Three-index inequalities that P, Q and G leave violated

Example 1: SBr at 2.11 Å (quartet), in 6-31G

SBr, with its nuclei 2.11 Å apart along z. We keep 13 electrons in 21 localized ROHF/6-31G orbitals of the quartet, and freeze 38 core electrons. Filled in Hartree–Fock: 1 = s(S), 2 = σ(S–Br), 3 = πx(S–Br), 4 = πy(S–Br), 5 = s(Br). Half filled: 6 = πx*(S–Br), 7 = πy*(S–Br), 8 = σ*(S–Br). Outer (empty, and beyond the valence shells): 9–12 = s, px, py, pz on S; 13–21 = s, px, py, pz, dxy, dyz, dz², dxz, dx²−y² on Br.

H is the Hamiltonian in these orbitals, defined by its integrals rounded to doubles, and E₀ is its lowest quartet energy, in this finite basis and not the continuum. Energies are in millihartree, measured from the Hartree–Fock energy, rounded to −2969.40417 hartree. Hartree–Fock means the solution that our iterations reach, which need not be the lowest. Bounds are proved, rounding errors included, and other numbers are only computed. The bounds are rounded outwards, and the windows between them come from the printed numbers. A solve can stop short of its optimum, usually by under 0.1 millihartree, so two solves of the same program can differ slightly.

A lower bound L comes from a semidefinite program that writes H − L as a sum of squares, plus terms that vanish at this electron number and spin. The P, Q and G conditions supply the squares O†O in which O is a sum of terms a_p a_q (P), of terms a†_p a†_q (Q), or of terms a†_p a_q and a constant (G). The T2′ condition supplies (C + u)†(C + u) + (C + v)(C + v)†, whose three-body parts cancel. Here C is a sum of cubic terms a†_p a_q a_r, and u and v are sums of single annihilators. The T1 condition supplies C†C + CC† with C a sum of terms a_p a_q a_r. We take the state with S_z = S, and call cubic terms doublet or quartet as they change S_z by ½ or 3/2. The quartet part of T2′ has no u or v, so it is plain T2. The dual program minimizes the energy over one- and two-electron density matrices that give the vanishing terms a zero mean and no allowed square a negative one. No real state need have these relaxed density matrices. A square's mean is a quadratic form in its coefficients, so each condition says that this form's matrix has no negative eigenvalue. To write it, we normal-order the terms with respect to Hartree–Fock, and count distinct products of spin-orbital operators as orthonormal.

An upper bound comes from a trial state, for which we try two or more choices of orbitals and starting point, suggested by a rough solve with the whole T2′ doublet, and keep the most promising. Apart from the bound, we compute the state's second-order perturbation correction, from a random sample of its terms if there are too many to sum.

A selected-CI trial state of about 1 million determinants in localized orbitals gives E₀ ≤ −86.8, and second-order perturbation theory would lower its energy by 0.04. P, Q and G give E₀ ≥ −108.9, so the window between the bounds is 22.1 wide.

We show by hand that no state has the relaxed density matrices of P, Q and G. Any C that is cubic in creators and annihilators has {C†, C} = C†C + CC† ≥ 0, and this anticommutator is at most a two-electron operator. To find short C that violate it, we take the terms that weigh most in the lowest eigenvectors of the T1 and T2 matrices, up to 900 for each spin and symmetry, and run a beam search over sums of up to four of them. Here are a few, picked for both violation and variety, with their coefficients rounded to integers. Spin orbitals are written as an orbital's number and a spin, n is a†a, and means are in thousandths. Everything is real, so ⟨{B†, A}⟩ = ⟨{A†, B}⟩.

Inequality 1 is of type T1, on 2 = σ(S–Br), 8 = σ*(S–Br) and 16 = outer pz(Br).
Let C = a16↑ a8↑ a2↑.
{C†, C} = 1 − n2↑ − n8↑ − n16↑ + n2↑ n8↑ + n2↑ n16↑ + n8↑ n16↑
operator | trial state | relaxed
n2↑ | 996.10 | 994.75
n8↑ | 991.76 | 984.87
n16↑ | 5.40 | 8.08
n2↑ n8↑ | 987.96 | 980.87
n2↑ n16↑ | 3.73 | 4.67
n8↑ n16↑ | 2.75 | 1.74
At the relaxed density matrices:
⟨{C†, C}⟩ = 1000 − 994.75 − 984.87 − 8.08 + 980.87 + 4.67 + 1.74 = −0.42
That is negative, where the trial state gives 1.18. Imposing T1 on this triple of orbitals, with every choice of spins, raises the lower bound by less than 0.01.

Inequality 2 is of type T1, on 1 = s(S), 7 = πy*(S–Br), 9 = outer s(S) and 12 = outer pz(S).
Let A = a9↑ a1↑ a7↓ and B = a12↑ a1↑ a7↓.
{A†, A} = 1 − n1↑ − n9↑ − n7↓ + n1↑ n9↑ + n1↑ n7↓ + n7↓ n9↑
{B†, B} = 1 − n1↑ − n12↑ − n7↓ + n1↑ n12↑ + n1↑ n7↓ + n7↓ n12↑
{A†, B} = −a†9↑ a12↑ + n1↑ a†9↑ a12↑ + n7↓ a†9↑ a12↑
operator | trial state | relaxed
n1↑ | 995.57 | 992.56
n9↑ | 3.99 | 7.12
n7↓ | 41.25 | 51.89
n1↑ n9↑ | 1.79 | 2.29
n1↑ n7↓ | 40.39 | 47.05
n7↓ n9↑ | 0.55 | 1.95
a†9↑ a12↑ | −0.48 | −0.20
n1↑ a†9↑ a12↑ | 0.76 | 1.35
n7↓ a†9↑ a12↑ | −0.03 | 0.75
n12↑ | 5.59 | 8.03
n1↑ n12↑ | 4.52 | 4.69
n7↓ n12↑ | 0.59 | 2.68
At the relaxed density matrices:
⟨{A†, A}⟩ = 1000 − 992.56 − 7.12 − 51.89 + 2.29 + 47.05 + 1.95 = −0.28
⟨{B†, B}⟩ = 1000 − 992.56 − 8.03 − 51.89 + 4.69 + 47.05 + 2.68 = 1.94
⟨{A†, B}⟩ = 0.20 + 1.35 + 0.75 = 2.30
Take C = A − B. Then ⟨{C†, C}⟩ = −0.28 + 1.94 − 2·2.30 = −2.94.
That is negative, where the trial state gives 2.59. Imposing T1 on these triples of orbitals, with every choice of spins, raises the lower bound by 0.02.

Inequality 3 is of type T2, on 1 = s(S), 3 = πx(S–Br), 4 = πy(S–Br), 6 = πx*(S–Br) and 7 = πy*(S–Br).
Let A = a†1↑ a4↓ a3↓ and B = a†1↑ a7↓ a6↓.
{A†, A} = n1↑ − n1↑ n3↓ − n1↑ n4↓ + n3↓ n4↓
{B†, B} = n1↑ − n1↑ n6↓ − n1↑ n7↓ + n6↓ n7↓
{A†, B} = a†3↓ a†4↓ a7↓ a6↓
operator | trial state | relaxed
n1↑ | 995.57 | 992.56
n1↑ n3↓ | 950.08 | 938.68
n1↑ n4↓ | 950.08 | 938.68
n3↓ n4↓ | 916.65 | 895.10
a†3↓ a†4↓ a7↓ a6↓ | −82.43 | −102.74
n1↑ n6↓ | 40.39 | 47.05
n1↑ n7↓ | 40.39 | 47.05
n6↓ n7↓ | 7.94 | 12.79
At the relaxed density matrices:
⟨{A†, A}⟩ = 992.56 − 938.68 − 938.68 + 895.10 = 10.30
⟨{B†, B}⟩ = 992.56 − 47.05 − 47.05 + 12.79 = 911.25
⟨{A†, B}⟩ = −102.74
Take C = 8A + B. Then ⟨{C†, C}⟩ = 64·10.30 + 911.25 − 16·102.74 = −73.39.
That is negative, where the trial state gives 375.69. Imposing T2′ on these triples of orbitals, with every choice of spins and any u and v, raises the lower bound by 0.01.

Inequality 4 is of type T2, on 1 = s(S), 3 = πx(S–Br), 4 = πy(S–Br), 6 = πx*(S–Br) and 7 = πy*(S–Br).
Let A = a†1↓ a4↓ a3↓, B = a†1↓ a7↓ a3↓ and D = a†1↓ a7↓ a6↓.
{A†, A} = n1↓ − n1↓ n3↓ − n1↓ n4↓ + n3↓ n4↓
{B†, B} = n1↓ − n1↓ n3↓ − n1↓ n7↓ + n3↓ n7↓
{D†, D} = n1↓ − n1↓ n6↓ − n1↓ n7↓ + n6↓ n7↓
{A†, B} = −n1↓ a†4↓ a7↓ + n3↓ a†4↓ a7↓
{A†, D} = a†3↓ a†4↓ a7↓ a6↓
{B†, D} = −n1↓ a†3↓ a6↓ + n7↓ a†3↓ a6↓
operator | trial state | relaxed
n1↓ | 987.98 | 984.75
n1↓ n3↓ | 944.52 | 934.49
n1↓ n4↓ | 944.52 | 934.49
n3↓ n4↓ | 916.65 | 895.10
n1↓ a†4↓ a7↓ | 113.15 | 118.84
n3↓ a†4↓ a7↓ | 127.97 | 138.34
a†3↓ a†4↓ a7↓ a6↓ | −82.43 | −102.74
n1↓ n7↓ | 37.82 | 43.99
n3↓ n7↓ | 32.83 | 38.52
n1↓ a†3↓ a6↓ | 113.15 | 118.84
n7↓ a†3↓ a6↓ | −13.06 | −18.02
n1↓ n6↓ | 37.82 | 43.99
n6↓ n7↓ | 7.94 | 12.79
At the relaxed density matrices:
⟨{A†, A}⟩ = 984.75 − 934.49 − 934.49 + 895.10 = 10.87
⟨{B†, B}⟩ = 984.75 − 934.49 − 43.99 + 38.52 = 44.79
⟨{D†, D}⟩ = 984.75 − 43.99 − 43.99 + 12.79 = 909.56
⟨{A†, B}⟩ = −118.84 + 138.34 = 19.50
⟨{A†, D}⟩ = −102.74
⟨{B†, D}⟩ = −118.84 − 18.02 = −136.86
Take C = 20A − 3B + 2D. Then ⟨{C†, C}⟩ = 400·10.87 + 9·44.79 + 4·909.56 − 120·19.50 − 80·102.74 + 12·136.86 = −527.53.
That is negative, where the trial state gives 3405.07. Imposing T2′ on these triples of orbitals, with every choice of spins and any u and v, raises the lower bound by 0.02.

Inequality 5 is of type T1, on 1 = s(S), 6 = πx*(S–Br), 8 = σ*(S–Br), 9 = outer s(S) and 12 = outer pz(S).
Let A = a9↑ a1↑ a6↓, B = a12↑ a1↑ a6↓ and D = a8↑ a1↑ a6↓.
{A†, A} = 1 − n1↑ − n9↑ − n6↓ + n1↑ n9↑ + n1↑ n6↓ + n6↓ n9↑
{B†, B} = 1 − n1↑ − n12↑ − n6↓ + n1↑ n12↑ + n1↑ n6↓ + n6↓ n12↑
{D†, D} = 1 − n1↑ − n8↑ − n6↓ + n1↑ n8↑ + n1↑ n6↓ + n6↓ n8↑
{A†, B} = −a†9↑ a12↑ + n1↑ a†9↑ a12↑ + n6↓ a†9↑ a12↑
{A†, D} = −a†9↑ a8↑ + n1↑ a†9↑ a8↑ + n6↓ a†9↑ a8↑
{B†, D} = −a†12↑ a8↑ + n1↑ a†12↑ a8↑ + n6↓ a†12↑ a8↑
operator | trial state | relaxed
n1↑ | 995.57 | 992.56
n9↑ | 3.99 | 7.12
n6↓ | 41.25 | 51.89
n1↑ n9↑ | 1.79 | 2.29
n1↑ n6↓ | 40.39 | 47.05
n6↓ n9↑ | 0.55 | 1.95
a†9↑ a12↑ | −0.48 | −0.20
n1↑ a†9↑ a12↑ | 0.76 | 1.35
n6↓ a†9↑ a12↑ | −0.03 | 0.75
a†9↑ a8↑ | −0.31 | −5.51
n1↑ a†9↑ a8↑ | −0.23 | −5.42
n6↓ a†9↑ a8↑ | 2.09 | 2.96
n12↑ | 5.59 | 8.03
n1↑ n12↑ | 4.52 | 4.69
n6↓ n12↑ | 0.59 | 2.68
a†12↑ a8↑ | 12.90 | 19.23
n1↑ a†12↑ a8↑ | 12.94 | 19.49
n6↓ a†12↑ a8↑ | 1.09 | 0.79
n8↑ | 991.76 | 984.87
n1↑ n8↑ | 987.46 | 980.32
n6↓ n8↑ | 40.19 | 47.11
At the relaxed density matrices:
⟨{A†, A}⟩ = 1000 − 992.56 − 7.12 − 51.89 + 2.29 + 47.05 + 1.95 = −0.28
⟨{B†, B}⟩ = 1000 − 992.56 − 8.03 − 51.89 + 4.69 + 47.05 + 2.68 = 1.94
⟨{D†, D}⟩ = 1000 − 992.56 − 984.87 − 51.89 + 980.32 + 47.05 + 47.11 = 45.16
⟨{A†, B}⟩ = 0.20 + 1.35 + 0.75 = 2.30
⟨{A†, D}⟩ = 5.51 − 5.42 + 2.96 = 3.05
⟨{B†, D}⟩ = −19.23 + 19.49 + 0.79 = 1.05
Take C = 10A − 6B − D. Then ⟨{C†, C}⟩ = −100·0.28 + 36·1.94 + 45.16 − 120·2.30 − 20·3.05 + 12·1.05 = −237.40.
That is negative, where the trial state gives 167.66. Imposing T1 on these triples of orbitals, with every choice of spins, raises the lower bound by 0.02.

Inequality 6 is of type T2, on 1 = s(S), 4 = πy(S–Br), 9 = outer s(S), 11 = outer py(S) and 12 = outer pz(S).
Let A = a†4↓ a9↑ a1↑, B = a†4↓ a12↑ a1↑ and D = a†1↓ a11↑ a1↑.
{A†, A} = n4↓ + n1↑ n9↑ − n1↑ n4↓ − n4↓ n9↑
{B†, B} = n4↓ + n1↑ n12↑ − n1↑ n4↓ − n4↓ n12↑
{D†, D} = n1↓ + n1↑ n11↑ − n1↑ n1↓ − n1↓ n11↑
{A†, B} = n1↑ a†9↑ a12↑ − n4↓ a†9↑ a12↑
{A†, D} = −a†9↑ a†1↓ a4↓ a11↑
{B†, D} = −a†12↑ a†1↓ a4↓ a11↑
operator | trial state | relaxed
n4↓ | 953.86 | 941.38
n1↑ n9↑ | 1.79 | 2.29
n1↑ n4↓ | 950.08 | 938.68
n4↓ n9↑ | 3.19 | 4.16
n1↑ a†9↑ a12↑ | 0.76 | 1.35
n4↓ a†9↑ a12↑ | −0.46 | −1.01
a†9↑ a†1↓ a4↓ a11↑ | −0.80 | −1.33
n1↑ n12↑ | 4.52 | 4.69
n4↓ n12↑ | 4.91 | 5.01
a†12↑ a†1↓ a4↓ a11↑ | −0.04 | 0.10
n1↓ | 987.98 | 984.75
n1↑ n11↑ | 5.75 | 4.97
n1↑ n1↓ | 985.77 | 983.66
n1↓ n11↑ | 4.97 | 4.40
At the relaxed density matrices:
⟨{A†, A}⟩ = 941.38 + 2.29 − 938.68 − 4.16 = 0.83
⟨{B†, B}⟩ = 941.38 + 4.69 − 938.68 − 5.01 = 2.38
⟨{D†, D}⟩ = 984.75 + 4.97 − 983.66 − 4.40 = 1.66
⟨{A†, B}⟩ = 1.35 + 1.01 = 2.36
⟨{A†, D}⟩ = 1.33
⟨{B†, D}⟩ = −0.10
Take C = 2A − B − D. Then ⟨{C†, C}⟩ = 4·0.83 + 2.38 + 1.66 − 4·2.36 − 4·1.33 − 2·0.10 = −7.60.
That is negative, where the trial state gives 7.90. Imposing T2′ on these triples of orbitals, with every choice of spins and any u and v, raises the lower bound by 0.01.

Now we try longer operators. For each condition below we find the lowest eigenvector of its whole matrix at the relaxed density matrices of P, Q and G. We rank its cubic terms by their squared coefficient times their diagonal element's height above that eigenvalue. We take the highest, with every choice of spins on the same orbitals, and impose the condition on those alone, with any u and v for T2′. The eigenvalues are those of that smaller matrix, in thousandths. A negative eigenvalue is a violation, and any above −0.05 is shown as 0.

T1 quartet:
cubic terms | lowest eigenvalue | fifth | E₀ ≥ | gain
20 | −0.3 | 0 | −108.9 | 0.0
60 | −2.1 | 0 | −108.8 | 0.1
200 | −2.6 | −0.6 | −108.6 | 0.3
2660 (all) | −2.6 | −2.1 | −107.3 | 1.6

T2 quartet:
cubic terms | lowest eigenvalue | fifth | E₀ ≥ | gain
20 | −3.6 | 0 | −108.8 | 0.1
60 | −4.2 | 0 | −108.8 | 0.1
200 | −4.9 | −0.7 | −108.6 | 0.3
600 | −5.1 | −2.0 | −108.0 | 0.9
8820 (all) | −5.1 | −4.2 | −101.3 | 7.6

T2′ doublet:
cubic terms | lowest eigenvalue | fifth | E₀ ≥ | gain
60 | −0.8 | 0 | −108.9 | 0.0
164 | −5.9 | 0 | −108.3 | 0.6
496 | −13.1 | −1.9 | −105.8 | 3.1
1354 | −16.1 | −6.3 | −101.6 | 7.3
3242 | −17.3 | −9.8 | −94.3 | 14.6
27342 (all) | −17.4 | −11.5 | −87.5 | 21.4

Example 2: BS at 4.15 Å (doublet), in 6-31G

The definitions and methods carry over from above, with every symbol now referring to this example.

BS, with its nuclei 4.15 Å apart along z. We keep 9 electrons in 16 localized ROHF/6-31G orbitals of the doublet, and freeze 12 core electrons. Filled in Hartree–Fock: 1 = s(B), 2 = s(S), 3 = px(S), 4 = py(S). Half filled: 5 = pz(B). Empty: 6 = px(B), 7 = py(B), 8 = pz(S). Outer (empty, and beyond the valence shells): 9–12 = s, px, py, pz on B; 13–16 = s, px, py, pz on S.

H is the Hamiltonian in these orbitals, defined by its integrals rounded to doubles, and E₀ is its lowest doublet energy, in this finite basis and not the continuum. Energies are in millihartree, measured from the Hartree–Fock energy, rounded to −421.91465 hartree.

A selected-CI trial state of about 67,000 determinants in localized orbitals gives E₀ ≤ −145.4, and second-order perturbation theory would lower its energy by less than 0.01. P, Q and G give E₀ ≥ −185.0, so the window between the bounds is 39.6 wide.

Inequality 1 is of type T2, on 1 = s(B) and 3 = px(S).
Let C = a†1↑ a3↓ a1↓.
{C†, C} = n1↑ − n1↑ n1↓ − n1↑ n3↓ + n1↓ n3↓
operator | trial state | relaxed
n1↑ | 941.7 | 894.4
n1↑ n1↓ | 939.3 | 889.6
n1↑ n3↓ | 840.3 | 381.1
n1↓ n3↓ | 840.9 | 368.6
At the relaxed density matrices:
⟨{C†, C}⟩ = 894.4 − 889.6 − 381.1 + 368.6 = −7.7
That is negative, where the trial state gives 3.0. Imposing T2′ on this triple of orbitals, with every choice of spins and any u and v, raises the lower bound by 0.03.

Inequality 2 is of type T1, on 3 = px(S), 4 = py(S), 5 = pz(B) and 8 = pz(S).
Let A = a8↓ a4↓ a3↓ and B = a5↓ a4↓ a3↓.
{A†, A} = 1 − n3↓ − n4↓ − n8↓ + n3↓ n4↓ + n3↓ n8↓ + n4↓ n8↓
{B†, B} = 1 − n3↓ − n4↓ − n5↓ + n3↓ n4↓ + n3↓ n5↓ + n4↓ n5↓
{A†, B} = −a†8↓ a5↓ + n3↓ a†8↓ a5↓ + n4↓ a†8↓ a5↓
operator | trial state | relaxed
n3↓ | 892.4 | 427.5
n4↓ | 144.6 | 427.6
n8↓ | 274.1 | 615.3
n3↓ n4↓ | 124.2 | 99.9
n3↓ n8↓ | 176.4 | 188.9
n4↓ n8↓ | 19.0 | 189.0
a†8↓ a5↓ | −100.4 | −162.7
n3↓ a†8↓ a5↓ | −81.1 | −46.7
n4↓ a†8↓ a5↓ | −3.6 | −46.6
n5↓ | 601.6 | 251.4
n3↓ n5↓ | 590.6 | 130.1
n4↓ n5↓ | 2.0 | 129.7
At the relaxed density matrices:
⟨{A†, A}⟩ = 1000 − 427.5 − 427.6 − 615.3 + 99.9 + 188.9 + 189.0 = 7.4
⟨{B†, B}⟩ = 1000 − 427.5 − 427.6 − 251.4 + 99.9 + 130.1 + 129.7 = 253.2
⟨{A†, B}⟩ = 162.7 − 46.7 − 46.6 = 69.4
Take C = 3A − B. Then ⟨{C†, C}⟩ = 9·7.4 + 253.2 − 6·69.4 = −96.6.
That is negative, where the trial state gives 60.5. Imposing T1 on these triples of orbitals, with every choice of spins, raises the lower bound by 0.05.

Inequality 3 is of type T2, on 1 = s(B) and 5 = pz(B).
Let A = a†1↑ a5↑ a1↓ and B = a†1↑ a5↑ a5↓.
{A†, A} = n1↑ − n1↑ n5↑ − n1↑ n1↓ + n1↓ n5↑
{B†, B} = n1↑ − n1↑ n5↑ − n1↑ n5↓ + n5↑ n5↓
{A†, B} = −n1↑ a†1↓ a5↓ + n5↑ a†1↓ a5↓
operator | trial state | relaxed
n1↑ | 941.65 | 894.42
n1↑ n5↑ | 302.16 | 140.41
n1↑ n1↓ | 939.30 | 889.58
n1↓ n5↑ | 302.56 | 129.39
n1↑ a†1↓ a5↓ | −6.71 | −22.37
n5↑ a†1↓ a5↓ | −2.62 | 3.45
n1↑ n5↓ | 564.98 | 200.45
n5↑ n5↓ | 41.14 | 34.46
At the relaxed density matrices:
⟨{A†, A}⟩ = 894.42 − 140.41 − 889.58 + 129.39 = −6.18
⟨{B†, B}⟩ = 894.42 − 140.41 − 200.45 + 34.46 = 588.02
⟨{A†, B}⟩ = 22.37 + 3.45 = 25.82
Take C = 15A − B. Then ⟨{C†, C}⟩ = −225·6.18 + 588.02 − 30·25.82 = −1577.08.
That is negative, where the trial state gives 611.70. Imposing T2′ on these triples of orbitals, with every choice of spins and any u and v, raises the lower bound by 0.20.

Inequality 4 is of type T1, on 1 = s(B), 5 = pz(B) and 8 = pz(S).
Let A = a8↑ a5↑ a8↓ and B = a8↑ a5↑ a1↓.
{A†, A} = 1 − n5↑ − n8↑ − n8↓ + n5↑ n8↑ + n5↑ n8↓ + n8↑ n8↓
{B†, B} = 1 − n5↑ − n8↑ − n1↓ + n5↑ n8↑ + n1↓ n5↑ + n1↓ n8↑
{A†, B} = −a†8↓ a1↓ + n5↑ a†8↓ a1↓ + n8↑ a†8↓ a1↓
operator | trial state | relaxed
n5↑ | 324.1 | 186.5
n8↑ | 800.0 | 861.9
n8↓ | 274.1 | 615.3
n5↑ n8↑ | 128.3 | 57.1
n5↑ n8↓ | 161.6 | 110.3
n8↑ n8↓ | 115.1 | 495.6
a†8↓ a1↓ | 0.5 | −7.1
n5↑ a†8↓ a1↓ | −0.2 | 6.9
n8↑ a†8↓ a1↓ | 1.8 | −1.4
n1↓ | 942.3 | 893.5
n1↓ n5↑ | 302.6 | 129.4
n1↓ n8↑ | 753.8 | 781.2
At the relaxed density matrices:
⟨{A†, A}⟩ = 1000 − 186.5 − 861.9 − 615.3 + 57.1 + 110.3 + 495.6 = −0.7
⟨{B†, B}⟩ = 1000 − 186.5 − 861.9 − 893.5 + 57.1 + 129.4 + 781.2 = 25.8
⟨{A†, B}⟩ = 7.1 + 6.9 − 1.4 = 12.6
Take C = 2A − B. Then ⟨{C†, C}⟩ = −4·0.7 + 25.8 − 4·12.6 = −27.4.
That is negative, where the trial state gives 141.1. Imposing T1 on these triples of orbitals, with every choice of spins, raises the lower bound by less than 0.01.

Inequality 5 is of type T2, on 1 = s(B), 4 = py(S), 5 = pz(B) and 7 = py(B).
Let A = a†1↑ a4↓ a1↓, B = a†7↑ a7↓ a4↓ and D = a†1↑ a5↓ a4↓.
{A†, A} = n1↑ − n1↑ n1↓ − n1↑ n4↓ + n1↓ n4↓
{B†, B} = n7↑ − n4↓ n7↑ − n7↑ n7↓ + n4↓ n7↓
{D†, D} = n1↑ − n1↑ n4↓ − n1↑ n5↓ + n4↓ n5↓
{A†, B} = a†7↑ a†1↓ a7↓ a1↑
{A†, D} = n1↑ a†1↓ a5↓ − n4↓ a†1↓ a5↓
{B†, D} = −a†1↑ a†7↓ a5↓ a7↑
operator | trial state | relaxed
n1↑ | 941.65 | 894.42
n1↑ n1↓ | 939.30 | 889.58
n1↑ n4↓ | 136.47 | 381.53
n1↓ n4↓ | 136.12 | 369.21
a†7↑ a†1↓ a7↓ a1↑ | 0.01 | −9.70
n1↑ a†1↓ a5↓ | −6.71 | −22.37
n4↓ a†1↓ a5↓ | −2.00 | −0.07
n7↑ | 26.37 | 136.04
n4↓ n7↑ | 3.81 | 68.63
n7↑ n7↓ | 26.00 | 29.10
n4↓ n7↓ | 3.81 | 1.35
a†1↑ a†7↓ a5↓ a7↑ | 0.01 | 0.63
n1↑ n5↓ | 564.98 | 200.45
n4↓ n5↓ | 2.00 | 129.71
At the relaxed density matrices:
⟨{A†, A}⟩ = 894.42 − 889.58 − 381.53 + 369.21 = −7.48
⟨{B†, B}⟩ = 136.04 − 68.63 − 29.10 + 1.35 = 39.66
⟨{D†, D}⟩ = 894.42 − 381.53 − 200.45 + 129.71 = 442.15
⟨{A†, B}⟩ = −9.70
⟨{A†, D}⟩ = −22.37 + 0.07 = −22.30
⟨{B†, D}⟩ = −0.63
Take C = 15A + 3B + D. Then ⟨{C†, C}⟩ = −225·7.48 + 9·39.66 + 442.15 − 90·9.70 − 30·22.30 − 6·0.63 = −2429.69.
That is negative, where the trial state gives 555.07. Imposing T2′ on these triples of orbitals, with every choice of spins and any u and v, raises the lower bound by 0.10.

Inequality 6 is of type T2, on 1 = s(B), 5 = pz(B), 7 = py(B) and 9 = outer s(B).
Let A = a†1↓ a7↓ a1↑, B = a†1↓ a7↓ a5↑ and D = a†1↓ a7↓ a9↑.
{A†, A} = n1↓ − n1↑ n1↓ + n1↑ n7↓ − n1↓ n7↓
{B†, B} = n1↓ − n1↓ n5↑ + n5↑ n7↓ − n1↓ n7↓
{D†, D} = n1↓ − n1↓ n9↑ + n7↓ n9↑ − n1↓ n7↓
{A†, B} = −n1↓ a†1↑ a5↑ + n7↓ a†1↑ a5↑
{A†, D} = −n1↓ a†1↑ a9↑ + n7↓ a†1↑ a9↑
{B†, D} = −n1↓ a†5↑ a9↑ + n7↓ a†5↑ a9↑
operator | trial state | relaxed
n1↓ | 942.31 | 893.54
n1↑ n1↓ | 939.30 | 889.58
n1↑ n7↓ | 0.08 | 127.13
n1↓ n7↓ | 0.05 | 136.46
n1↓ a†1↑ a5↑ | −9.76 | −25.78
n7↓ a†1↑ a5↑ | 0.48 | −3.03
n1↓ a†1↑ a9↑ | −6.63 | −23.14
n7↓ a†1↑ a9↑ | −0.01 | −1.93
n1↓ n5↑ | 302.56 | 129.39
n5↑ n7↓ | 8.42 | 15.73
n1↓ a†5↑ a9↑ | −1.33 | 0.35
n7↓ a†5↑ a9↑ | −0.06 | −0.20
n1↓ n9↑ | 2.31 | 1.46
n7↓ n9↑ | 0.00 | 0.48
At the relaxed density matrices:
⟨{A†, A}⟩ = 893.54 − 889.58 + 127.13 − 136.46 = −5.37
⟨{B†, B}⟩ = 893.54 − 129.39 + 15.73 − 136.46 = 643.42
⟨{D†, D}⟩ = 893.54 − 1.46 + 0.48 − 136.46 = 756.10
⟨{A†, B}⟩ = 25.78 − 3.03 = 22.75
⟨{A†, D}⟩ = 23.14 − 1.93 = 21.21
⟨{B†, D}⟩ = −0.35 − 0.20 = −0.55
Take C = 20A − B − D. Then ⟨{C†, C}⟩ = −400·5.37 + 643.42 + 756.10 − 40·22.75 − 40·21.21 − 2·0.55 = −2507.98.
That is negative, where the trial state gives 2132.21. Imposing T2′ on these triples of orbitals, with every choice of spins and any u and v, raises the lower bound by 0.15.

Now we try longer operators.

T2′ doublet:
cubic terms | lowest eigenvalue | fifth | E₀ ≥ | gain
32 | −30.3 | 0 | −184.2 | 0.8
122 | −44.0 | −7.2 | −182.8 | 2.2
362 | −52.1 | −22.9 | −179.9 | 5.1
948 | −55.8 | −25.8 | −178.8 | 6.2
12032 (all) | −56.5 | −28.1 | −160.8 | 24.2